The vorticity at which a superconducting disc nucleates in a non-uniform field

The linearized Ginzburg–Landau operator H = (−i∇ − A)² acts on the continuum disc r < 1, with ∂ψ/∂r = −½ψ at r = 1. The field is B = 8 − 16r², plus a line of 2/3 flux quanta at the centre, where ψ vanishes, so A_φ = (2/3)/r + 4r − 4r³. Which angular factor e^(imφ) has the lowest level E, and what is E?

Bounds are rounded outwards (lower ones down, upper ones up). Gaps come from the printed numbers.

The enclosed flux is Φ = 2/3 + 4r² − 4r⁴ quanta, and sector m has the potential (m − Φ)²/r². Since 2/3 ≤ Φ ≤ 5/3, any m < 0 or m > 2 has a higher potential everywhere than the nearer of those two, and can't be lowest. Put x = r² and write the radial function as r^|m − 2/3| f(x). For f > 0 obeying the boundary conditions, a sector's lowest level lies within the range of Hf/f (Barta). When its numerator and denominator are expanded in x^j(1 − x)^(n − j), with n the larger degree, Hf/f is a weighted mean of the ratios of their coefficients. Numerical solutions suggest separating the sectors at 2.9.

m = 1: Hf = [−12x f″ − 16f′ − (8 − 56x + 96x² − 48x³)f]/3, with f′(1) = −(5/12)f(1).
  f = 18 − 9x + 5x² − 2x³, f′ = −9 + 10x − 6x²,
  Hf/f = (800x − 2032x² + 2024x³ − 1024x⁴ + 432x⁵ − 96x⁶)/(54 − 27x + 15x² − 6x³).
The ratios are 0/54 ≈ 0.00, 800/297 ≈ 2.69, 1968/690 ≈ 2.85, 1896/864 ≈ 2.19, 856/612 ≈ 1.40, 328/231 ≈ 1.42, 104/36 ≈ 2.89, all below 2.9.

m = 0: Hf = [−12x f″ − 20f′ + (16 + 32x − 96x² + 48x³)f]/3, with f′(1) = −(7/12)f(1).
  f = 19 − 7x, f′ = −7,
  Hf/f = (444 + 496x − 2048x² + 1584x³ − 336x⁴)/(57 − 21x).
The ratios are 444/57 ≈ 7.79, 2272/207 ≈ 10.98, 2104/279 ≈ 7.54, 752/165 ≈ 4.56, 140/36 ≈ 3.89, all above 2.9.

m = 2: Hf = [−12x f″ − 28f′ − (32 − 80x + 96x² − 48x³)f]/3, with f′(1) = −(11/12)f(1).
  f = 37 − 54x + 57x² − 45x³ + 21x⁴ − 4x⁵, f′ = −54 + 114x − 135x² + 84x³ − 20x⁴,
  Hf/f = (328 + 128x − 2676x² + 7584x³ − 10816x⁴ + 8864x⁵ − 4496x⁶ + 1392x⁷ − 192x⁸)/(111 − 162x + 171x² − 135x³ + 63x⁴ − 12x⁵).
The ratios are 328/111 ≈ 2.95, 2752/726 ≈ 3.79, 7404/2145 ≈ 3.45, 12584/3705 ≈ 3.40, 14404/4053 ≈ 3.55, 10768/2856 ≈ 3.77, 4772/1263 ≈ 3.78, 1112/321 ≈ 3.46, 116/36 ≈ 3.22, all above 2.9.

So the ground state has m = 1. Polynomials fitted to flatten Hf/f about the numerical energies, checked exactly, for it and for m = 2, which lies about 1.57 higher:
degree | E ≥ | E ≤ | m = 2 level ≥ | ≤ | E's gap/splitting | seconds
3 | 1.1 | 2.6 | 1.9 | 4.7 | 0.96 | 0.01
4 | 1.83 | 2.05 | 3.17 | 3.82 | 0.14 | 0.02
6 | 1.943 | 1.956 | 3.508 | 3.532 | 0.0083 | 0.02
8 | 1.94929 | 1.94952 | 3.52010 | 3.52073 | 1.5e-4 | 0.03
11 | 1.94940342 | 1.94940410 | 3.5204147 | 3.5204163 | 4.3e-7 | 0.05

The candidate sectors' lowest levels are about 6.708 (m = 0), 1.949 (m = 1) and 3.520 (m = 2).

The lowest sector as B is scaled, with the flux line fixed:
factor | m | lower | upper
0.3 | 1 | 1.6017 | 1.6018
0.55 | 1 | 1.5704 | 1.5705
0.85 | 1 | 1.7612 | 1.7613
1 | 1 | 1.9494 | 1.9495
1.1 | 1 | 2.1089 | 2.1090
So E is lower at factor 0.55 than at 0.3, although the field is stronger.